An off-centre donor in a parabolic dot and a magnetic field

The confinement has ω_x = 1, ω_y = 1 and ω_z = 4, and B = 1 lies along z. In effective atomic units and without spin, H = ½(p + A)² + ½(x − 2)² + ½y² + 8z² − 1/r, with A = (−½y, ½x, 0). Enclose E, the lowest level with even parity under z → −z, in the 3D continuum.

Bounds, including intermediate ones, are rounded outwards (lower ones down, upper ones up). Gaps and percentages come from the printed numbers.

Expanded, H = H₀ − 1/r with H₀ = ½p² + 0.625ρ² + 8z² − 2x + ½L_z + 2, where ρ² = x² + y². Its normal modes have Ω⁴ − 3Ω² + 1 = 0, or Ω = 0.6180 and 1.618; Ω = 4 along z. So its spectrum in the sector starts at E₀ ≈ 3.118.

By the diamagnetic inequality, 0.235(p + A)² − 1/r ≥ −0.5/0.47. The rest of H is at least 2.2307, so E ≥ 1.1668. Giving 0.18p² to the attraction puts its level n = 1 at −0.5/0.36. Then H₀ − 0.18p² has Ω⁴ − 2.1Ω² + 0.3025 = 0, or Ω = 0.39443 and 1.3944; Ω = 3.2 along z; and a classical minimum of −18/55, so it's at least 2.1671. Together, E ≥ 0.7782. From above, the trial function e^(−λr) with nℓ, m = 1s, 0 has ⟨H⟩ = 0.5λ² − λ + 2 + 9.25/λ², and λ = 2.4 gives E ≤ 4.0860.

To prove E ≥ ε, show that H − ε has no negative eigenvalue. For a share t of the kinetic energy, write H − ε = [t(p² + λ²)/2 − 1/r] + W. The bracket is diagonal in the Sturmians, which are Coulomb functions with the common exponent λ and ⟨1/r⟩ = 1. Its entries are tλn − 1, with n = radial nodes + ℓ + 1, so only the first few are negative. If W ≥ 0, then W ≥ WP(PWP)⁻¹PW for any projector P (Aronszajn), and with P on a few Sturmians that leaves a finite matrix. For one function φ, with w = ⟨s, Wφ⟩ on each Sturmian s, the determinant changes sign, so that one negative eigenvalue is lifted, if ⟨φ, Wφ⟩ + Σw²/(tλn − 1) < 0. Sturmians left out of a table have w = 0.

Take t = 0.19, λ = 3 and ε = 1.82. Then H₀ − 0.095p² has Ω⁴ − 2.525Ω² + 0.5814 = 0, or Ω = 0.50623 and 1.5062; Ω = 3.6 along z; and a classical minimum of −38/305, so it's at least 2.6816. That is at least ε + tλ²/2 = 2.675, so W ≥ 0. For the single Sturmian φ with nℓ, m = 1s, 0, which L_z annihilates,
  Wφ = [2.43/r − 4.32 + 0.625ρ² + 8z² − 2x]φ.
The table has each operator's element between s and φ at λ = 1. By scaling, w is their sum with the weights −4.32/3 = −1.44, 0.625/3³ ≈ 0.023148, 8/3³ ≈ 0.29630 and −2/3² ≈ −0.22222, plus 2.43 for s = φ.
s (nℓ, m) | overlap | ρ² | z² | x | w | tλn − 1 | w²/(tλn − 1)
1s, 0 | 1 | 2 | 1 | 0 | 1.333 | −0.43 | −4.132
2s, 0 | −√2/2 | −3√2 | −3√2/2 | 0 | 0.2915 | 0.14 | 0.6069
2p, 1 | 0 | 0 | 0 | −1 | 0.2222 | 0.14 | 0.3527
2p, −1 | 0 | 0 | 0 | 1 | −0.2222 | 0.14 | 0.3527
3s, 0 | 0 | 2√3 | √3 | 0 | 0.5934 | 0.71 | 0.4959
3p, 1 | 0 | 0 | 0 | 1/2 | −0.1111 | 0.71 | 0.01738
3p, −1 | 0 | 0 | 0 | −1/2 | 0.1111 | 0.71 | 0.01738
3d, 0 | 0 | −√6 | √6 | 0 | 0.6691 | 0.71 | 0.6306
4s, 0 | 0 | −1 | −1/2 | 0 | −0.1713 | 1.28 | 0.02292
4d, 0 | 0 | 1 | −1 | 0 | −0.2732 | 1.28 | 0.05831
The last column and ⟨φ, Wφ⟩ = 1.333 add up to −0.24 < 0. That lifts the bracket's only negative entry, so E ≥ 1.82.

Now P takes all Sturmians with n ≤ N. The upper bound is Rayleigh–Ritz's in the same shells, with its own λ, and both are checked in interval arithmetic.
N | functions | λ | t | lower | upper | gap/binding | seconds, given λ
1 | 1 | 2.9 | 0.2 | 1.81 | 4.1 | 3.7 | 0.02
2 | 4 | 4 | 0.11 | 1.95 | 3.7 | 2.9 | 0.02
3 | 10 | 3 | 0.14 | 2.17 | 3.17 | 1.6 | 0.02
5 | 35 | 4 | 0.073 | 2.35 | 2.83 | 0.78 | 0.03
7 | 84 | 4 | 0.066 | 2.435 | 2.65 | 0.35 | 0.05
10 | 220 | 5 | 0.043 | 2.484 | 2.535 | 0.083 | 0.2
14 | 560 | 5 | 0.0422 | 2.5016 | 2.5064 | 0.0078 | 4
λ and t are only roughly tuned in each row, so a row can do worse than an earlier bound. With E₀ ≈ 3.11803, the binding energy obeys 0.6116 ≤ E₀ − E ≤ 0.6165, and relative gaps use its lower end. The earlier lower bounds fall short of the best upper one by 219% (diamagnetic inequality), 283% (shared kinetic energy) and 112% (one-function projection).

Keeping only the lowest angular momenta, at N = 10 and the same λ, with t searched afresh:
max ℓ | its weight in ψ at N = 14 (uncertified) | lower | upper
0 | 0.2456 | 1.62 | 3.8
1 | 0.2512 | 1.99 | 3.6
2 | 0.2071 | 2.24 | 3.11
3 | 0.1351 | 2.30 | 2.94
4 | 0.0787 | 2.38 | 2.80

The best Ritz function's moments (uncertified), with the first trial's in brackets, are ⟨1/r⟩ ≈ 0.807 (2.40), ⟨x²⟩ ≈ 2.71 (0.174), ⟨y²⟩ ≈ 0.378 (0.174), ⟨z²⟩ ≈ 0.123 (0.174), ⟨x⟩ ≈ 1.46 (0) and ⟨L_z⟩ ≈ −1.09 (0).

Varying a factor on the confining frequencies:
factor | E₀ | binding at least | at most
0.3 | 1.183 | 1.01235 | 1.01236
0.7 | 2.260 | 0.7726 | 0.7740
1 | 3.118 | 0.6116 | 0.6165